The head of the 1 ← 0 band of ²⁸Si¹⁵N

For the ²Σ⁺ state of ²⁸Si¹⁵N, with electron spin ignored, let ρ = r/(1.567 Å) > 0 be the scaled bond length and z = 1 − 1/ρ. At rotational quantum number J, in cm⁻¹,

H_J = 0.7031(−d²/dρ² + J(J + 1)/ρ²) + V, V = 477300z² − 410000z³ − 963000z⁴ − 1995000z⁵ + 17000000z⁶.

The constant B = 0.7031 belongs to the reduced mass 9.7647 u. V was fitted to B3LYP/def2-TZVPP energies from 1.37 to 1.88 Å (rms error 9 cm⁻¹ about its unrounded minimum) and made to keep a single well outside that range; the rounded numbers define H_J.

Its eigenvalues are E(v, J), v = 0, 1, …. The R branch has lines R(J) = E(1, J + 1) − E(0, J). Find a J at which they stop rising and turn back, and prove it. All claims are about this model, not about experiment.

Bounds, including derived ones, are rounded outwards (lower ones down, upper ones up). Widths come from the rounded bounds, not all of which are printed.

An uncertified grid solution has rotational constants B₀ = 0.700694 and B₁ = 0.695808. With m = J + 1 the lines are then near 1144.67 + 1.396502m − 0.004886m², highest at J ≈ 141.9. The centrifugal term −4Dm³, with D = 0.7031²/477300 = 1.04×10⁻⁶, moves this to 122.4, and the grid's own lines peak at J = 116. A proof needs opposite signs for

R(116) − R(115) = E(1, 117) − E(1, 116) − E(0, 116) + E(0, 115),
R(117) − R(116) = E(1, 118) − E(1, 117) − E(0, 117) + E(0, 116).

Upper bounds alone decide neither. Sharp lower bounds up to v = 1 need a rough one on v = 2. Sturm's theorem gives V ≥ 332000(z + 0.006)² − 41 on z < 1. This Kratzer potential has the exact levels 332000·1.006²·(1 − g/n²) − 41, with g = 332000/0.7031 = 472194.567 and n = v + ½ + √(g + (J + ½)²). Hence E(2, 115) ≥ 11522 (n = 699.303284), E(2, 116) ≥ 11677 (n = 699.469739), E(2, 117) ≥ 11832 (n = 699.637588) and E(2, 118) ≥ 11989 (n = 699.806831).

At J = 117, the 2 functions ρ^(800 + k) exp(−780ρ), k = 0, 1, have Ritz values θ = 10052.97, 11128.22, rounded up. The residuals (H − θᵢ)φᵢ of the Ritz vectors have the Gram matrix

G ≈ [328.3, −87.94; −87.94, 1276].

The distances to 11832 are d = 1779, 703.8. Lehmann's lower bounds are the eigenvalues of the matrix form of Temple's formula,

θᵢδᵢⱼ − Gᵢⱼ/√(dᵢdⱼ) ≈ [10052.78, 0.08; 0.08, 11126.40],

namely E(0, 117) ≥ 10052.77 and E(1, 117) ≥ 11126.39.

The table's first two rows take their upper bounds from ρ^800 to ρ^801, times exp(−780ρ), and each later row adds one power at either end. Widths of enclosures are relative to 2B = 1.4062, the spacing of lines near the band's origin. Bounds that are not printed are kept to 6 decimals. Lehmann's times leave out optimizing the Kratzer potential and the exponents.

lower bounds | width of E(0, 117) | width of E(1, 117) | R(116) − R(115) | R(117) − R(116) | time
Kratzer | 5780% | 15900% | [−305, 306] | [−305, 306] | 200 ms
Lehmann, 2 functions | 14% | 130% | [−2.2, 2.2] | [−2.1, 2.1] | 20 ms
Lehmann, 4 functions | 0.019% | 124% | [−1.8, 1.8] | [−1.8, 1.8] | 30 ms
Lehmann, 6 functions | 0.0048% | 0.084% | [0.0073, 0.0099] | [−0.0077, −0.0050] | 30 ms
Lehmann, 8 functions | 7.1×10⁻⁵% | 0.011% | [0.00846, 0.00875] | [−0.00652, −0.00618] | 50 ms
Lehmann, 10 functions | 7.1×10⁻⁵% | 0.00014% | [0.008610, 0.008616] | [−0.006343, −0.006337] | 50 ms

Both signs are first decided with 6 functions. The last row gives

J | E(0, J) | E(1, J + 1) | R(J)
115 | [9739.490334, 9739.490335] | [10971.725945, 10971.725947] | [1232.235610, 1232.235613]
116 | [9895.560106, 9895.560107] | [11127.804330, 11127.804332] | [1232.244223, 1232.244226]
117 | [10052.861889, 10052.861890] | [11285.099773, 11285.099775] | [1232.237883, 1232.237886]

So the R branch of ²⁸Si¹⁵N turns back at J = 116, about 87.6 cm⁻¹ above the band's origin. The rigid estimate 141.9 is 26 lines too late, and the corrected one, 122.4, is 6 lines too late.

Gaps and ratios use the printed bounds unless stated. Intermediate decimals and uncertified values are each rounded from full precision, but the formula for the lines and both estimates of J use the printed constants.